A particle on two triangles that share a side with three leads

A particle hops with amplitude −1 along the bonds 1–2, 1–3, 2–3, 2–4, 3–4, and along semi-infinite chains: one at site 1 and two at site 3. The graph's sites have energies ε, and the chains' sites 0. Is the bottom of the spectrum, E₀, a bound state below the band edge −2?
  (a) ε = (0, 1, −1, 0)
  (b) ε = (0, 0, −1, −1)
  (c) ε = (0, 0, 0, 0)
  (d) ε = (1, 3, 1, 1)

Bounds are rounded outwards (lower ones down, upper ones up). Percentages come from the rounded numbers as printed.

(a) No hopping is positive, so for any positive ψ, H minus the ratios Hψ/ψ is a sum of squares. The least ratio is therefore a lower bound, even if ψ is not normalizable. Let ψ change by a factor x with each step out along a chain, where the ratio is then −x − 1/x. With x = 4/11 and ψ = (11, 10, 21, 10), Hψ on the graph is
  −10 − 21 − 4 = −35, 10 − 11 − 21 − 10 = −32, −21 − 11 − 10 − 10 − 168/11 = −740/11, −10 − 21 = −31
The least ratio is −740/231 there and −137/44 outside, so E₀ ≥ −740/231 ≥ −3.2035.

For an upper bound, take x = 1/3 and ψ = (1, 1, 2, 1). A chain at site i has the amplitudes ψᵢx, ψᵢx², …, which add ψᵢ²x²/(1 − x²) to the squared norm and −2ψᵢ²x/(1 − x²) to the energy. Over the chains Σψᵢ² = 9, so ⟨H⟩ = [−2(1 + 2 + 2 + 1 + 2) + 1 − 4 − 9·(3/4)]/[7 + 9·(1/8)] = −206/65 ≤ −3.1692. As that is below −2, the particle binds.

Hence −3.2035 ≤ E₀ ≤ −3.1692, a gap of 2.9% of the trial state's binding energy (3.1692 − 2 = 1.1692). Numerically (uncertified) E₀ ≈ −3.1744, so the lower bound has 85% of the slack.

(b) With x = 1/3 and ψ = (14, 17, 27, 18), Hψ is
  −17 − 27 − 14/3 = −146/3, −14 − 27 − 18 = −59, −27 − 14 − 17 − 18 − 18 = −94, −18 − 17 − 27 = −62
The least ratio is −94/27 there and −10/3 outside, so E₀ ≥ −94/27 ≥ −3.4815.

For an upper bound, take x = 1/3 and ψ = (3, 4, 6, 4). Over the chains Σψᵢ² = 81, so ⟨H⟩ = [−2(12 + 18 + 24 + 16 + 24) − 36 − 16 − 81·(3/4)]/[77 + 81·(1/8)] = −2406/697 ≤ −3.4519. As that is below −2, the particle binds.

Hence −3.4815 ≤ E₀ ≤ −3.4519, a gap of 2.0% of the trial state's binding energy (3.4519 − 2 = 1.4519). Numerically E₀ ≈ −3.4554, so the lower bound has 88% of the slack.

(c) With x = 2/5 and ψ = (15, 17, 21, 13), Hψ is
  −17 − 21 − 6 = −44, −15 − 21 − 13 = −49, −15 − 17 − 13 − 84/5 = −309/5, −17 − 21 = −38
The least ratio is −103/35 there and −29/10 outside, so E₀ ≥ −103/35 ≥ −2.9429.

For an upper bound, take x = 2/5 and ψ = (4, 5, 6, 4). Over the chains Σψᵢ² = 88, so ⟨H⟩ = [−2(20 + 24 + 30 + 20 + 24) − 88·(20/21)]/[93 + 88·(4/21)] = −6716/2305 ≤ −2.9136. As that is below −2, the particle binds.

Hence −2.9429 ≤ E₀ ≤ −2.9136, a gap of 3.2% of the trial state's binding energy (2.9136 − 2 = 0.9136). Numerically E₀ ≈ −2.9190, so the lower bound has 82% of the slack.

(d) With x = 3/4 and ψ = (12, 8, 19, 9), Hψ is
  12 − 8 − 19 − 9 = −24, 24 − 12 − 19 − 9 = −16, 19 − 12 − 8 − 9 − 57/2 = −77/2, 9 − 8 − 19 = −18
The least ratio is −77/38 there and −25/12 outside, so E₀ ≥ −25/12 ≥ −2.0834.

For an upper bound, take x = 4/5 and ψ = (3, 2, 5, 2). Over the chains Σψᵢ² = 59, so ⟨H⟩ = [−2(6 + 15 + 10 + 4 + 10) + 9 + 12 + 25 + 4 − 59·(40/9)]/[42 + 59·(16/9)] = −1360/661 ≤ −2.0574. As that is below −2, the particle binds.

Hence −2.0834 ≤ E₀ ≤ −2.0574, a gap of 45% of the trial state's binding energy (2.0574 − 2 = 0.0574). Numerically E₀ ≈ −2.0598, so the lower bound has 91% of the slack.